Electrons at fillings 2/9, 2/5 and 4/5 of graphene's N = 2 Landau level, between two metal gates

Spin-polarized electrons on the infinite plane are confined to graphene's N = 2 Landau level, with ν particles per flux quantum. Lengths are in magnetic lengths ℓ, and energies in e²/ℓ. Metal planes lie at distance 4 on both sides. The pair potential is v(r) = Σⱼ (−1)ʲ/√(r² + 64j²), summed over all integers j, with transform v̂(k) = 2π tanh(4k)/k. The level's form factor is F = 1 − (3/4)x + (1/16)x², with x = k². We bound ε, the least interaction energy per particle less the uniform mean field, in this projected model.

Bounds are rounded outwards: lower ones and their terms down, and upper ones (the trial states' energies) up. Gaps and percentages come from the printed numbers.

The guiding centres Rⱼ have a structure factor s = ⟨|Σⱼ exp(ik·Rⱼ)|²⟩/N ≥ 0, averaged over angles and without the mean density's peak. Write x = k² and [f] = ∫s f exp(−x/2) dx. A particle has on average aₘ = 2ν − 2(−1)ᵐ + [Lₘ] ≥ 0 partners of relative angular momentum m, with Laguerre's Lₘ(x). The statistics make aₘ = 0 for even m. Pairs of holes can't be negative in number either, so aₘ ≥ 8 − 4/ν for odd m. With U = (1 − (3/4)x + (1/16)x²)² v̂/(4π), ε = ε₀ + [U]/2, where ε₀ = −½∫U exp(−x/2) dx = −0.27441, rounded down. Since s ≥ 0, any W ≤ U has [W] ≤ [U]. A certificate is a W whose moment the constraints bound from below. Interval arithmetic proves each inequality for all x > 0.

Those are the pair constraints. For three-fermion operators O, ⟨O†O + OO†⟩ ≥ 0 gives matrix conditions on the same unknowns. T2 is for a pair with odd m and a hole with angular momentum j about it, up to some m + j. Its diagonal is aₘ/4 + [ψ] ≥ 1, where ψ = 2(i!/(i + l)!) xˡ Lᵢ⁽ˡ⁾(x)² exp(−x/2), i = min(m, j) and l = |m − j|. T1 is for three particles, up to some total angular momentum, and starts with 3a₁ + a₃ ≥ 16 − 16/(3ν).

ν = 2/9.
W = 0.0927L₀ + 0.0138L₁ + 0.0551L₂ + 0.0469L₃ + 0.0242L₄ + 0.0044L₅ = 0.2371 − 0.3835x + 0.385x²/2 − 0.1877x³/6 + 0.0462x⁴/24 − 0.0044x⁵/120 ≤ U

x | 0.5 | 1 | 1.7 | 4 | 6 | 10 | 14.3
U | 0.2882 | 0.0488 | 0.0034 | 0.2500 | 0.3189 | 0.0099 | 1.235
W | 0.0897 | 0.0167 | 0.0033 | 0.2362 | 0.3186 | −0.0479 | 1.209

So [W] = 0.2138 − 0.4742ν + 0.0138a₁ + 0.0469a₃ + 0.0044a₅, and ε ≥ −0.27441 + 0.05421 = −0.22020.

ν = 2/5.
W = 0.0667L₀ + 0.0432L₂ + 0.0375L₃ + 0.0188L₄ + 0.0022L₅ = 0.1684 − 0.2851x + 0.2905x²/2 − 0.1347x³/6 + 0.0298x⁴/24 − 0.0022x⁵/120 ≤ U

x | 0.5 | 1 | 1.7 | 4 | 7.7 | 10 | 18.1
U | 0.2882 | 0.0488 | 0.0034 | 0.2500 | 0.2061 | 0.0099 | 7.336
W | 0.0594 | 0.0073 | 0.0033 | 0.2143 | 0.2044 | −0.0243 | 7.122

So [W] = 0.178 − 0.3368ν + 0.0375a₃ + 0.0022a₅, and ε ≥ −0.27441 + 0.02164 = −0.25277.

ν = 4/5.
W = 0.1129L₀ + 0.0279L₁ + 0.0639L₂ + 0.0524L₃ + 0.0269L₄ + 0.0056L₅ = 0.2896 − 0.4485x + 0.4385x²/2 − 0.216x³/6 + 0.0549x⁴/24 − 0.0056x⁵/120 ≤ U

x | 0.5 | 1 | 1.5 | 2 | 4 | 5.7 | 10 | 13.8
U | 0.2882 | 0.0488 | 0.0001 | 0.0221 | 0.2500 | 0.3243 | 0.0099 | 0.8769
W | 0.1158 | 0.0266 | −0.0001 | 0.0167 | 0.2374 | 0.3235 | −0.0621 | 0.8491

So [W] = 0.02994 + 0.0279(a₁ − 3) + 0.0524(a₃ − 3) + 0.0056(a₅ − 3), and ε ≥ −0.27441 + 0.01497 = −0.25944.

Upper bounds come from Hartree–Fock states. Uniform occupation gives νε₀, and each density wave adds its direct energy less its exchange. Laughlin's 1/p state has aₘ = 0 for m < p, so its energy is at most the largest that the constraints then allow. Each crystal starts as named and is iterated towards self-consistency, which changes its pattern where marked.

State | ν = 2/9 | ν = 2/5 | ν = 4/5
uniform occupation | −0.0609 | −0.1097 | −0.2195
stripes | −0.1668 (period 5.5) | −0.2053 (period 5.5) | −0.2458 (period 5.6)
triangular Wigner crystal | −0.1901 | −0.1853 | −0.2528 (of holes)
triangular crystal of 2-particle bubbles | −0.1685 | −0.2125 | −0.2443 (of holes)
triangular crystal of 3-particle bubbles | −0.1064 | −0.2025 | −0.2489 (of holes, relaxed to another pattern)
Laughlin fluid | 0.1724 (1/3 with quasiholes) | – | –
triangular crystal of 4-particle bubbles | – | −0.1796 | –
domains of Laughlin's 1/3 and 2/3 | – | 0.0016 | –

Optimized lower bounds follow, first from the pair constraints up to a given m, and last with one group of them left out.

Constraints | ν = 2/9 | ν = 2/5 | ν = 4/5 | Time
s ≥ 0 alone | −0.2745 | −0.2745 | −0.2745 | –
m ≤ 1 | −0.2745 | −0.2745 | −0.2745 | 0.02 s
m ≤ 3 | −0.2534 | −0.2682 | −0.2687 | 0.03 s
m ≤ 5 | −0.2200 | −0.2525 | −0.2594 | 0.03 s
m ≤ 7 | −0.2191 | −0.2511 | −0.2587 | 0.07 s
m ≤ 11 | −0.2186 | −0.2508 | −0.2587 | 0.06 s
m ≤ 15 | −0.2183 | −0.2505 | −0.2586 | 0.09 s
m ≤ 19 | −0.2180 | −0.2503 | −0.2586 | 0.1 s
pairs and T1 to 15 | −0.2180 | −0.2483 | −0.2586 | 0.2 s
pairs and T2 to 4 | −0.2180 | −0.2502 | −0.2586 | 0.2 s
pairs and T2 to 10 | −0.2165 | −0.2428 | −0.2584 | 0.6 s
pairs and T1 to 15 and T2 to 16 | −0.2121 | −0.2395 | −0.2578 | 1.4 s
m ≤ 19 without the statistics' zeros | −0.2185 | −0.2523 | −0.2586 | –
m ≤ 19 without aₘ ≥ 0 | −0.2722 | −0.2727 | −0.2586 | –
m ≤ 19 without hole pairs | – | – | −0.2739 | –

With gaps relative to the best trial state's gain over uniform occupation:
At ν = 2/9, −0.2121 ≤ ε ≤ −0.1901 (17%); T1 and T2 close 21% of the gap that pairs leave.
At ν = 2/5, −0.2395 ≤ ε ≤ −0.2125 (26%); T1 and T2 close 29% of the gap that pairs leave.
At ν = 4/5, −0.2578 ≤ ε ≤ −0.2528 (15%); T1 and T2 close 14% of the gap that pairs leave.

The first amplitudes at the relaxations' optima are uncertified, and 0 means under 0.0005.

m | 1 | 3 | 5 | 7
pseudopotential Vₘ | 0.246 | 0.201 | 0.106 | 0.0676
ν = 2/9: aₘ with pair constraints | 0 | 0 | 0 | 3.39
with T1 and T2 | 0.07 | 0 | 0.81 | 1.21
in the best trial state | 0.03 | 0.31 | 1.03 | 1.65
ν = 2/5: aₘ with pair constraints | 1.22 | 0 | 1.19 | 5.09
with T1 and T2 | 1.24 | 0.10 | 2.54 | 1.43
in the best trial state | 1.14 | 0.86 | 1.68 | 2.06
ν = 4/5: aₘ with pair constraints | 3.00 | 3.00 | 3.00 | 3.21
with T1 and T2 | 3.00 | 3.00 | 3.07 | 3.33
in the best trial state | 3.00 | 3.04 | 3.18 | 3.35